The one-dimensional exponential model of H₂

Two electrons on a continuous line repel by w(r) = exp(−r/2), in atomic units. Fixed nuclei of charges 1 and 1 at x = −0.5 and 0.5 attract each with v(x) = −exp(−|x + 0.5|/2) − exp(−|x − 0.5|/2). E is the lowest triplet, and E′ the second triplet. Nuclear repulsion is not included.

Bounds, including those on v and orbital energies, are rounded outwards (lower ones down, upper ones up). Tabulated gaps come from the printed numbers.

Cutting the line at ±24 with Neumann conditions can only lower E, and v ≥ −0.001 outside. With one or two electrons out there, their repulsion dropped and the rest bounded as below, the energy is at least −1.230 − 0.001 = −1.231 or −2 × 0.001 = −0.002. So a lower bound for |x| < 24 holds on the whole line, up to −1.231.

At the nuclei, v(0.5) = −exp(−0.5) − 1 = −1.607. Inside the cuts, orbitals 1 to 8 have energies of at least −1.230, −0.615, −0.278, −0.099, −0.014, 0.001, 0.007, 0.024. Dropping w gives E ≥ −1.230 − 0.615 = −1.845.

A preliminary trial state gives E ≤ −1.5. Bazley's inequality w ≥ P[P(w + c)⁻¹P]⁻¹P − c holds for any projection P and shift c > 0. If P keeps the orbital products with energy under the cutoff −1.5 + c, all others stay at or above −1.5, and a finite matrix gives the bound. For the orbitals (1,2) alone, ⟨w⟩ ≈ 0.472 − 0.103 ≈ 0.369 would become 1/2.142 − 0.15 ≈ 0.317 at c = 0.15. The cutoff −1.35 keeps (1,2) and (1,3), where 1/(w + 0.15) ≈ [[2.142, 0], [0, 2.737]]. From unrounded entries and orbital energies, H becomes [[−1.528, 0], [0, −1.292]], which gives −1.528. The best trial state's main configurations in the first eight orbitals have these uncertified weights.
orbitals | energy | in that matrix's lowest state | in the best trial state (hard-wall orbitals)
(1,2) | −1.230 − 0.615 = −1.845 | 1.0000 | 0.9516
(1,4) | −1.230 − 0.099 = −1.329 | left out | 0.0303
(2,3) | −0.615 − 0.278 = −0.893 | left out | 0.0123
(1,8) | −1.230 + 0.024 = −1.206 | left out | 0.0010
(1,6) | −1.230 + 0.001 = −1.229 | left out | 0.0007
all others | – | under 0.0005 | 0.0041

Rayleigh–Ritz with walls at ±24 gives upper bounds, and gaps are relative to w's effect, 0.339.
c | cutoff | Neumann states | lower | upper | gap | time
0.15 | −1.35 | 2 | −1.528 | −1.476 | 15% | 30 ms
0.3 | −1.2 | 7 | −1.518 | −1.489 | 8.6% | 30 ms
0.7 | −0.8 | 17 | −1.5083 | −1.5028 | 1.6% | 40 ms
1.5 | 0 | 61 | −1.5065 | −1.5051 | 0.41% | 50 ms
3 | 1.5 | 339 | −1.50610 | −1.50589 | 0.062% | 0.15 s
7 | 5.5 | 1078 | −1.506046 | −1.506021 | 0.0074% | 1.5 s
So −1.506046 ≤ E ≤ −1.506021. Even without w, the enclosures of the orbital energies would leave a gap of 9.7×10⁻⁶. Removing one electron leaves H₂⁺ in [−1.22995, −1.22993], costing 0.276071 to 0.276116.

The same method encloses the other state.
state | bound without w (inside the cuts) | main orbitals and weight | lower | upper | minus E
second triplet | −1.508 | (1,3), 80% | −1.291345 | −1.291334 | [0.214676, 0.214712]

Moving the two nuclei gives:
distance | nuclear repulsion | that plus E | E′ − E
0.5 | w(0.5) = 0.7788 | [−0.75620, −0.75597] | [0.19182, 0.19211]
1 | w(1) = 0.6065307 | [−0.899516, −0.899490] | [0.214676, 0.214712]
1.5 | w(1.5) = 0.4724 | [−0.99721, −0.99703] | [0.24531, 0.24554]
2.5 | w(2.5) = 0.2865 | [−1.10443, −1.10433] | [0.30522, 0.30537]
The total falls at each step outwards.